A lower bound worked in full for SBO⁻ with O–B–S at 90°, (4e, 4o)

The model geometry is linear, with these bond lengths in Å: B–O 1.24; B–S 1.71. From there the angle O–B–S is set to 90°. H is the Coulomb Hamiltonian of 4 electrons in the 4 natural orbitals of a ¹A′ CASSCF/cc-pVDZ solution, with 13 inner orbitals (11 a′, 2 a″) kept full.

Orbitals (Cs labels; main atomic weights):
1 (a″): π(B–O); O 2p 84%, B 2p 12%
2 (a′): in-plane π(B–O); O 2p 53%, B 2p 27%
3 (a′): in-plane π*(B–O); B 2p 39%, O 2p 39%
4 (a″): π*(B–O, B–S); B 2p 59%, O 2p 13%, non-valence 22%

With E_pq = Σ_σ a†_pσ a_qσ, and leaving out the constant energy of the nuclei and inner orbitals, H = Σ h_pq E_pq + ½ Σ (pq|rs)(E_pq E_rs − δ_qr E_ps). The integrals below, rounded to whole millihartrees (mEh), define this finite model, whose lower bounds say nothing about the continuum. Those not related to them by permutation symmetry are zero.
h₁₁ = −1978, h₂₂ = −1724, h₃₃ = −1416, h₄₄ = −1091, h₁₄ = 394, h₂₃ = −431
(11|11) = 674, (22|22) = 497, (33|33) = 504, (44|44) = 507, (11|22) = 507, (11|33) = 498, (11|44) = 545, (22|33) = 491, (22|44) = 458, (33|44) = 461
(12|12) = 23, (13|13) = 17, (14|14) = 149, (23|23) = 175, (24|24) = 24, (34|34) = 20
(11|14) = −189, (11|23) = 174, (12|13) = 14, (12|24) = −3, (12|34) = −18, (13|24) = −15, (13|34) = −8, (14|22) = −97, (14|23) = −122, (14|33) = −102, (14|44) = −110, (22|23) = 98, (23|33) = 90, (23|44) = 88, (24|34) = −3

Enclose its lowest singlet energy E by a trial state and a certificate short enough to check.

Energy bounds are rounded outwards (lower ones down, upper ones up), and floors on eigenvalues and the certificate's constant are rounded down. Gaps come from the printed energies.

The determinant Φ with occupations |2200⟩ has E₀ = 2h₁₁ + 2h₂₂ + (11|11) + (22|22) + 4(11|22) − 2(12|12) = −4251. These orthogonal functions have its spin:
E₃₂²Φ/2, with coupling to Φ (23|23) = 175, lies −2h₂₂ + 2h₃₃ − (22|22) + (33|33) − 4(11|22) + 4(11|33) + 2(12|12) − 2(13|13) = 599 above it
E₃₂E₄₁Φ, with squared norm 4 and coupling to Φ −2(13|24) + 4(14|23) = −458
E₄₁²Φ/2, with coupling to Φ (14|14) = 149
E₃₁²E₄₂²Φ/4, with coupling to Φ 0
On Φ and these, H − E₀ has the lower triangle [0; 175, 599; −458, −452, 5136; 149, 0, −452, 1409; 0, 149, −458, 175, 2052]. The coefficients 1, −0.22, 0.06, −0.09, 0.04 give E ≤ −4251 − 85.8691/1.0725 ≤ −4331.06. Full CI, which is numerically exact, gives E ≤ −4333.776, so the correlation energy E₀ − E is 82.776 mEh.

On 4 electrons, H is a sum over pairs of K = (h + h′)/3 + v, where h and h′ act on the pair's two electrons and v is their repulsion. A singlet has on average 3 singlet and 3 triplet pairs. Each costs at least K's lowest eigenvalue for its spin (the D condition). The normalized pair 11 has 2×(−1978)/3 + 674 = −644.7, and 12 has (−1978 − 1724)/3 + 507 ± 23. Here are K's blocks, as rounded lower triangles, each with a floor on its eigenvalues that was proved by exact elimination.
Singlet 11, 14, 22, 23, 33, 44: [−644.7; −81.6, −329.0; 23.0, −4.2, −652.3; 19.8, −33.0, −64.6, −380.7; 17.0, −11.3, 175.0, −75.9, −440.0; 149.0, 30.2, 24.0, −4.2, 20.0, −220.3] ≥ −754.2
Singlet 12, 13, 24, 34: [−704.0; 44.3, −616.3; 31.3, −140.0, −456.3; −137.0, 21.3, −58.7, −354.7] ≥ −779.9
Triplet 12, 13, 24, 34: [−750.0; 16.3, −650.3; −37.3, 104.0, −504.3; 107.0, −37.3, −52.7, −394.7] ≥ −792.3
Triplet 14, 23: [−627.0; −3.0, −730.7] ≥ −730.8
So E ≥ −3×779.9 − 3×792.3 = −4716.6, a gap of 462% of the correlation energy.

Holes give the Q condition. The full shell has the Fock elements F₁₁ = −1978 + 674 + 2×507 − 23 + 2×498 − 17 + 2×545 − 149 = 1607, F₂₂ = −1724 + 497 + 2×507 − 23 + 2×491 − 175 + 2×458 − 24 = 1463, F₃₃ = −1416 + 504 + 2×498 − 17 + 2×491 − 175 + 2×461 − 20 = 1776, F₄₄ = −1091 + 507 + 2×545 − 149 + 2×458 − 24 + 2×461 − 20 = 2151, F₁₄ = −292 and F₂₃ = 270, and the energy tr(h + F) = 788. Its 4 holes have −F for h and the same repulsion, and form 3 singlet and 3 triplet pairs.
Singlet 11, 14, 22, 23, 33, 44: [−397.3; −129.6, −558.7; 23.0, −4.2, −478.3; 19.8, −33.0, 11.3, −413.7; 17.0, −11.3, 175.0, 0, −680.0; 149.0, −17.9, 24.0, −4.2, 20.0, −927.0] ≥ −967.8
Singlet 12, 13, 24, 34: [−493.3; 98.0, −612.7; −2.7, −140.0, −722.7; −137.0, −12.7, −5.0, −828.0] ≥ −879.3
Triplet 12, 13, 24, 34: [−539.3; 70.0, −646.7; −3.3, 104.0, −770.7; 107.0, −3.3, 1.0, −868.0] ≥ −903.5
Triplet 14, 23: [−856.7; −3.0, −763.7] ≥ −856.8
So E ≥ 788 − 3×967.8 − 3×903.5 = −4825.9, a gap of 595%.

Subtracting squares first does better. Let γ_pq = ⟨E_pq⟩ and Γ_pq,rs = Σ_στ ⟨a†_pσ a†_qτ a_sτ a_rσ⟩ = Γ_qp,sr = Γ_rs,pq in a real state, so that ⟨H⟩ = Σ h_pq γ_pq + ½ Σ (pr|qs) Γ_pq,rs. ‖B‖² is ⟨B†B⟩ summed over any spin components, P†_pq = a†_p↑a†_q↓ + a†_q↑a†_p↓ (one term if p = q), T†_pq creates a normalized triplet pair, and σ_pq = a†_p σ a_q with Pauli's matrices.
s₁ = ‖E₂₃ − 0.7E₁₄ + 0.33E₃₂ − 0.21E₄₁‖² = 0.0441γ₁₁ + 0.1089γ₂₂ + γ₃₃ + 0.49γ₄₄ + 0.5341Γ₁₄,₄₁ + 1.1089Γ₂₃,₃₂ + 0.294Γ₁₁,₄₄ − 0.882Γ₁₂,₄₃ − 1.5386Γ₁₃,₄₂ + 0.66Γ₂₂,₃₃
s₂ = ‖P†₁₁ − 0.26P†₁₄ + 0.09P†₄₄ + 0.05P†₂₃‖² = 1.1483 − 1.0676γ₁₁ − 0.0025γ₂₂ − 0.0025γ₃₃ − 0.0757γ₄₄ + 0.5668γ₁₄ + 0.5Γ₁₁,₁₁ + 0.0676Γ₁₄,₁₄ + 0.0676Γ₁₄,₄₁ + 0.0025Γ₂₃,₂₃ + 0.0025Γ₂₃,₃₂ + 0.00405Γ₄₄,₄₄ − 0.52Γ₁₁,₁₄ + 0.1Γ₁₁,₂₃ + 0.09Γ₁₁,₄₄ − 0.026Γ₁₄,₂₃ − 0.026Γ₁₄,₃₂ − 0.0468Γ₁₄,₄₄ + 0.009Γ₂₃,₄₄
s₃ = ‖P†₁₂ + 0.88P†₁₃ + 0.15P†₂₄ − 0.12P†₃₄‖² = 3.6226 − 1.7744γ₁₁ − 1.0225γ₂₂ − 0.7888γ₃₃ − 0.0369γ₄₄ − 0.0888γ₁₄ − 1.724γ₂₃ + Γ₁₂,₁₂ + Γ₁₂,₂₁ + 0.7744Γ₁₃,₁₃ + 0.7744Γ₁₃,₃₁ + 0.0225Γ₂₄,₂₄ + 0.0225Γ₂₄,₄₂ + 0.0144Γ₃₄,₃₄ + 0.0144Γ₃₄,₄₃ + 1.76Γ₁₂,₁₃ + 0.3Γ₁₂,₂₄ + 1.76Γ₁₂,₃₁ − 0.24Γ₁₂,₃₄ + 0.3Γ₁₂,₄₂ − 0.24Γ₁₂,₄₃ + 0.264Γ₁₃,₂₄ − 0.2112Γ₁₃,₃₄ + 0.264Γ₁₃,₄₂ − 0.2112Γ₁₃,₄₃ − 0.036Γ₂₄,₃₄ − 0.036Γ₂₄,₄₃
s₄ = ‖T†₁₂ + 0.93T†₁₃ − 0.33T†₂₄‖² = 5.9214 − 2.79735γ₁₁ − 1.66335γ₂₂ − 1.29735γ₃₃ − 0.16335γ₄₄ − 0.99γ₁₄ − 2.79γ₂₃ + 0.5Γ₁₂,₁₂ − 0.5Γ₁₂,₂₁ + 0.43245Γ₁₃,₁₃ − 0.43245Γ₁₃,₃₁ + 0.05445Γ₂₄,₂₄ − 0.05445Γ₂₄,₄₂ + 0.93Γ₁₂,₁₃ − 0.33Γ₁₂,₂₄ − 0.93Γ₁₂,₃₁ + 0.33Γ₁₂,₄₂ − 0.3069Γ₁₃,₂₄ + 0.3069Γ₁₃,₄₂
s₅ = ‖P†₁₁ + 0.78P†₂₂ + 0.19P†₃₃ + 0.16P†₄₄‖² = 1.6701 − γ₁₁ − 0.6084γ₂₂ − 0.0361γ₃₃ − 0.0256γ₄₄ + 0.5Γ₁₁,₁₁ + 0.3042Γ₂₂,₂₂ + 0.01805Γ₃₃,₃₃ + 0.0128Γ₄₄,₄₄ + 0.78Γ₁₁,₂₂ + 0.19Γ₁₁,₃₃ + 0.16Γ₁₁,₄₄ + 0.1482Γ₂₂,₃₃ + 0.1248Γ₂₂,₄₄ + 0.0304Γ₃₃,₄₄
s₆ = ‖E₃₄ − 0.75E₂₁ + 0.41E₁₂ − 0.29E₄₃‖² = 0.5625γ₁₁ + 0.1681γ₂₂ + 0.0841γ₃₃ + γ₄₄ + 0.7306Γ₁₂,₂₁ + 1.0841Γ₃₄,₄₃ − 0.615Γ₁₁,₂₂ − 1.7378Γ₁₃,₂₄ + 1.255Γ₁₄,₂₃ − 0.58Γ₃₃,₄₄
s₇ = ‖E₁₄ − 0.14E₃₂ + 0.12E₃₃ + 0.1E₄₁‖² = 0.01γ₁₁ + 0.0196γ₂₂ + 0.0144γ₃₃ + γ₄₄ − 0.0336γ₂₃ + 1.01Γ₁₄,₄₁ + 0.0196Γ₂₃,₃₂ + 0.0144Γ₃₃,₃₃ + 0.2Γ₁₁,₄₄ − 0.28Γ₁₂,₄₃ − 0.028Γ₁₃,₄₂ + 0.264Γ₁₃,₄₃ − 0.0336Γ₂₃,₃₃
s₈ = ‖σ₂₃ − 0.61σ₁₄ − 0.26σ₃₂ + 0.1σ₄₁‖² = 0.03γ₁₁ + 0.2028γ₂₂ + 3γ₃₃ + 1.1163γ₄₄ − 0.7642Γ₁₄,₁₄ − 0.3821Γ₁₄,₄₁ − 2.1352Γ₂₃,₂₃ − 1.0676Γ₂₃,₃₂ + 0.366Γ₁₁,₄₄ − 1.0344Γ₁₂,₃₄ − 0.5172Γ₁₂,₄₃ + 2.544Γ₁₃,₂₄ + 1.272Γ₁₃,₄₂ + 1.56Γ₂₂,₃₃
s₉ = ‖E₂₄ − 0.8E₁₃‖² = 0.64γ₃₃ + γ₄₄ + 0.64Γ₁₃,₃₁ + Γ₂₄,₄₂ − 1.6Γ₁₄,₃₂

In ⟨H⟩ − 194.8s₁ − 277.5s₂ − 52s₃ − 69.3s₄ − 61s₅ − 43s₆ − 176s₇ − 17s₈ − 44.2s₉, these coefficients change:
constant: −1.1483×277.5 − 3.6226×52 − 5.9214×69.3 − 1.6701×61 ≥ −1019.26
γ₁₁: −1978 − 0.0441×194.8 + 1.0676×277.5 + 1.7744×52 + 2.79735×69.3 + 61 − 0.5625×43 − 0.01×176 − 0.03×17 ≈ −1369.66
γ₂₂: −1724 − 0.1089×194.8 + 0.0025×277.5 + 1.0225×52 + 1.66335×69.3 + 0.6084×61 − 0.1681×43 − 0.0196×176 − 0.2028×17 ≈ −1553.09
γ₃₃: −1416 − 194.8 + 0.0025×277.5 + 0.7888×52 + 1.29735×69.3 + 0.0361×61 − 0.0841×43 − 0.0144×176 − 3×17 − 0.64×44.2 ≈ −1562.42
γ₄₄: −1091 − 0.49×194.8 + 0.0757×277.5 + 0.0369×52 + 0.16335×69.3 + 0.0256×61 − 43 − 176 − 1.1163×17 − 44.2 ≈ −1432.82
γ₁₄: 788 − 0.5668×277.5 + 0.0888×52 + 0.99×69.3 ≈ 703.94
γ₂₃: −862 + 1.724×52 + 2.79×69.3 + 0.0336×176 ≈ −573.09
Γ₁₁,₁₁: 337 − 0.5×277.5 − 0.5×61 = 167.75
Γ₁₂,₁₂: 507 − 52 − 0.5×69.3 = 420.35
Γ₁₂,₂₁: 23 − 52 + 0.5×69.3 − 0.7306×43 ≈ −25.77
Γ₁₃,₁₃: 498 − 0.7744×52 − 0.43245×69.3 ≈ 427.76
Γ₁₃,₃₁: 17 − 0.7744×52 + 0.43245×69.3 − 0.64×44.2 ≈ −21.59
Γ₁₄,₁₄: 545 − 0.0676×277.5 + 0.7642×17 ≈ 539.23
Γ₁₄,₄₁: 149 − 0.5341×194.8 − 0.0676×277.5 − 1.01×176 + 0.3821×17 ≈ −145.07
Γ₂₂,₂₂: 248.5 − 0.3042×61 ≈ 229.94
Γ₂₃,₂₃: 491 − 0.0025×277.5 + 2.1352×17 ≈ 526.6
Γ₂₃,₃₂: 175 − 1.1089×194.8 − 0.0025×277.5 − 0.0196×176 + 1.0676×17 ≈ −27.01
Γ₂₄,₂₄: 458 − 0.0225×52 − 0.05445×69.3 ≈ 453.06
Γ₂₄,₄₂: 24 − 0.0225×52 + 0.05445×69.3 − 44.2 ≈ −17.6
Γ₃₃,₃₃: 252 − 0.01805×61 − 0.0144×176 ≈ 248.36
Γ₃₄,₃₄: 461 − 0.0144×52 ≈ 460.25
Γ₃₄,₄₃: 20 − 0.0144×52 − 1.0841×43 ≈ −27.37
Γ₄₄,₄₄: 253.5 − 0.00405×277.5 − 0.0128×61 ≈ 251.6
Γ₁₁,₁₄: −378 + 0.52×277.5 = −233.7
Γ₁₁,₂₂: 23 − 0.78×61 + 0.615×43 ≈ 1.87
Γ₁₁,₂₃: 28 − 0.1×277.5 = 0.25
Γ₁₁,₃₃: 17 − 0.19×61 = 5.41
Γ₁₁,₄₄: 149 − 0.294×194.8 − 0.09×277.5 − 0.16×61 − 0.2×176 − 0.366×17 ≈ 15.57
Γ₁₂,₁₃: 348 − 1.76×52 − 0.93×69.3 ≈ 192.03
Γ₁₂,₂₄: −6 − 0.3×52 + 0.33×69.3 ≈ 1.27
Γ₁₂,₃₁: 28 − 1.76×52 + 0.93×69.3 ≈ 0.93
Γ₁₂,₃₄: −30 + 0.24×52 + 1.0344×17 ≈ 0.06
Γ₁₂,₄₂: −194 − 0.3×52 − 0.33×69.3 ≈ −232.47
Γ₁₂,₄₃: −244 + 0.882×194.8 + 0.24×52 + 0.28×176 + 0.5172×17 ≈ −1.63
Γ₁₃,₂₄: −36 − 0.264×52 + 0.3069×69.3 + 1.7378×43 − 2.544×17 ≈ 3.02
Γ₁₃,₃₄: −16 + 0.2112×52 ≈ −5.02
Γ₁₃,₄₂: −244 + 1.5386×194.8 − 0.264×52 − 0.3069×69.3 + 0.028×176 − 1.272×17 ≈ 4.03
Γ₁₃,₄₃: −204 + 0.2112×52 − 0.264×176 ≈ −239.48
Γ₁₄,₂₃: −36 + 0.026×277.5 − 1.255×43 = −82.75
Γ₁₄,₃₂: −30 + 0.026×277.5 + 1.6×44.2 ≈ 47.94
Γ₁₄,₄₄: −220 + 0.0468×277.5 ≈ −207.01
Γ₂₂,₃₃: 175 − 0.66×194.8 − 0.1482×61 − 1.56×17 ≈ 10.87
Γ₂₂,₄₄: 24 − 0.1248×61 ≈ 16.39
Γ₂₃,₃₃: 180 + 0.0336×176 ≈ 185.91
Γ₂₃,₄₄: −6 − 0.009×277.5 ≈ −8.5
Γ₂₄,₃₄: 176 + 0.036×52 ≈ 177.87
Γ₂₄,₄₃: −6 + 0.036×52 ≈ −4.13
Γ₃₃,₄₄: 20 − 0.0304×61 + 0.58×43 ≈ 43.09
Sharing each, unrounded, among its equal moments gives new integrals, and a new K.
Singlet 11, 14, 22, 23, 33, 44: [−577.61; 0.67, −540.00; 1.87, −4.24, −575.51; 0.18, −17.41, 3.51, −538.91; 5.41, −11.31, 10.87, −3.62, −544.88; 15.57, 19.54, 16.39, −6.01, 43.09, −452.02] ≥ −579.88
Singlet 12, 13, 24, 34: [−579.67; 0.96, −571.19; 1.72, 3.52, −559.84; −0.78, −4.93, −8.64, −565.53] ≥ −579.88
Triplet 12, 13, 24, 34: [−528.14; 0.04, −528.01; −0.45, −0.50, −524.65; 0.85, −0.09, −4.52, −510.80] ≥ −528.21
Triplet 14, 23: [−249.86; −65.34, −484.89] ≥ −501.84
So E ≥ −1019.26 − 3×579.88 − 3×528.21 = −4343.53, a gap of 12%, and with the short trial state −4343.53 ≤ E ≤ −4331.06.

What each square buys, with the weights optimized afresh each time:
square | E ≥ with those up to it | E ≥ with all but it
s₁ | −4578 | −4606
s₂ | −4500.7 | −4501.6
s₃ | −4467.2 | −4432.2
s₄ | −4398.1 | −4429.9
s₅ | −4382.8 | −4382.5
s₆ | −4369.7 | −4365.4
s₇ | −4362.2 | −4366.2
s₈ | −4358.0 | −4358.1
s₉ | −4342.8 | −4358.0

A semidefinite program over all squares of aa, a†a† and a†a (DQG) certifies −4336.81 (a gap of 3.7%, in 0.04 s). Adding T1 and T2′, the sums of two squares of cubic operators whose three-electron terms cancel, gives −4334.061 (a gap of 0.34%, in 0.1 s).